Temple's bound with a proved gap for a 12-site piece of the triangular lattice in the Hubbard model

The sites, with one orbital each, lie on a triangular grid:

   1   2
 3       4   5   6
   7   8       9
    10  11
      12

The 16 nearest-neighbour bonds are 1–2, 4–5–6, 7–8, 10–11–12, 1–3, 2–4, 3–7, 4–8, 5–9, 6–9, 7–10, 8–10, 8–11 and 10–12. The Hamiltonian is H = −t Σ hᵢⱼ + U Σ nᵢ↑nᵢ↓, where hᵢⱼ = Σσ (c†ᵢσ cⱼσ + h.c.) hops along a bond. Here t = 1 and U = 6, so energies are in units of t.

With five electrons and total spin 1/2, this finite lattice model has 8,580 multiplets, with energies E₀ ≤ E₁ ≤ …. We bound E₀ from both sides, using only products of the Hamiltonian with vectors.

Bounds are rounded outwards: lower ones (including Temple's ρ) down, and upper ones (the mean energies) up. Differences and percentages come from the printed numbers.

Temple's inequality says that a state with mean energy m and variance σ² gives E₀ ≥ m − σ²/(ρ − m), provided that m < ρ ≤ E₁. It follows from ⟨(H − E₀)(H − ρ)⟩ ≥ 0. A Ritz value for E₁ is an upper bound, so it can't serve as ρ. But the repulsion is positive, so no level Eⱼ falls as U grows, and at U = 0 all are known. The one-electron levels are −3.0996, −2.2248, −1.6454, −1.0353, −0.6980, 0.4906, 0.5926, 1, 1.2031, 1.4270, 1.7293 and 2.2605. Listing their occupations from the lowest up, the free doublets begin:

level | occupations | energy
E₀ | 221 | −12.2942
E₁ | 212 | −11.7148
E₂ | 2201 | −11.6841
E₃ | 22001 | −11.3468
E₄–E₅ | 2111 | −11.1047
E₆ | 122 | −10.8400
E₇–E₈ | 21101 | −10.7674
E₉ | 2021 | −10.5253
E₁₀ | 2102 | −10.4946
E₁₁–E₁₂ | 1211 | −10.2299
E₁₃ | 20201 | −10.1880
E₁₄ | 220001 | −10.1582
E₁₅–E₁₆ | 21011 | −10.1573
E₁₇ | 2200001 | −10.0562
E₁₈ | 2012 | −9.9152
E₁₉–E₂₀ | 12101 | −9.8926
E₂₁ | 21002 | −9.8200
E₂₂–E₂₃ | 1121 | −9.6505

The free E₁ gives ρ = −11.715, but at U = 6 the best trial state has m = −10.612245, which is above it. So start from E₂₂ ≥ −9.651 and raise U in steps, with the start and the steps planned from the numerical low spectrum up to the final U. Eⱼ ≥ x means that at most j levels lie below x, so finding i of them in a window under x leaves at most j − i below the window, there and at all larger U. Residuals verify each value to 10⁻⁴ (0.8 s in all, without the planning).

U | known | eigenvalues found below that | conclusion
0.25 | E₂₂ ≥ −9.651 | −9.6738, −9.7465, −9.7683, −9.7774, −9.9096, −10.0089, −10.0252, −10.0367, −10.0439, −10.0841, −10.1142 | E₁₁ ≥ −10.115
0.7 | E₁₁ ≥ −10.115 | −10.1343, −10.1522 | E₉ ≥ −10.153
1.25 | E₉ ≥ −10.153 | −10.1730, −10.2631, −10.3001 | E₆ ≥ −10.301
1.9 | E₆ ≥ −10.301 | −10.3054, −10.4316, −10.4771 | E₃ ≥ −10.478
3.1 | E₃ ≥ −10.478 | −10.4840 | E₂ ≥ −10.485
4.3 | E₂ ≥ −10.485 | −10.4966 | E₁ ≥ −10.497

So ρ = −10.497 is valid at U = 6, whereas such a chain from E₁₈ or E₂₁ is estimated to end near −10.53 or −10.58. The trial states are Lanczos vectors grown from the free ground doublet, which has Σ⟨nᵢ↑nᵢ↓⟩ = 0.00444 + 0.01178 + 0.00454 + 0.03391 + 0.12307 + 2×0.05969 + 0.02482 + 0.05763 + 0.08654 + 0.04671 + 0.01673 = 0.52955, and so m ≈ −12.2942 + 6×0.52955. The tridiagonal matrix begins with −9.12, 0.47, 7.21, −1.35, 1.14 on its diagonal and 3.71, 4.26, 6.81, 4.98 beside it. Lehmann's bound is Temple's for the vector of the same Krylov space that makes it highest. Widths are shares of the 1.50 that m gains in all.

Lanczos steps | m ≥ E₀ | σ² | ρ − m | Temple | width | Lehmann | width
0 | −9.116 | 13.8 | −1.381 | no bound | – | no bound | –
1 | −10.385 | 1.90 | −0.112 | no bound | – | no bound | –
2 | −10.50118 | 0.325 | 0.00418 | −88.3 | 5187% | −86.0 | 5033%
3 | −10.5518 | 0.194 | 0.0548 | −14.1 | 237% | −12.95 | 160%
4 | −10.576 | 0.111 | 0.079 | −11.99 | 94% | −11.36 | 52%
6 | −10.598 | 0.0543 | 0.101 | −11.14 | 36% | −10.81 | 14%
8 | −10.6075 | 0.02016 | 0.1105 | −10.79 | 12% | −10.674 | 4.4%
10 | −10.6107 | 0.00572 | 0.1137 | −10.662 | 3.4% | −10.631 | 1.4%
12 | −10.6117 | 0.00172 | 0.1147 | −10.627 | 1.0% | −10.6182 | 0.43%
15 | −10.61217 | 0.000320 | 0.11517 | −10.6150 | 0.19% | −10.6135 | 0.089%
20 | −10.612245 | 0.000017 | 0.115245 | −10.61240 | 0.010% | −10.612307 | 0.0041%

Taking E₀ ≈ −10.612245, after eight steps the upper bound is off by 0.0047 and Temple's by 0.18. The inequality allows the admixed states to sit at ρ, 0.115 above E₀, while their typical excitation energy σ²/(m − E₀) is 0.02016/0.0047 ≈ 4.3. The numerical E₁ ≈ −10.278 in place of ρ would narrow Temple's last bracket by a factor of 2.90. Temple's last bound is −10.61240, and Lehmann's best gives −10.612307 ≤ E₀ ≤ −10.612245. This doublet is nondegenerate, with the next at least 0.115245 higher.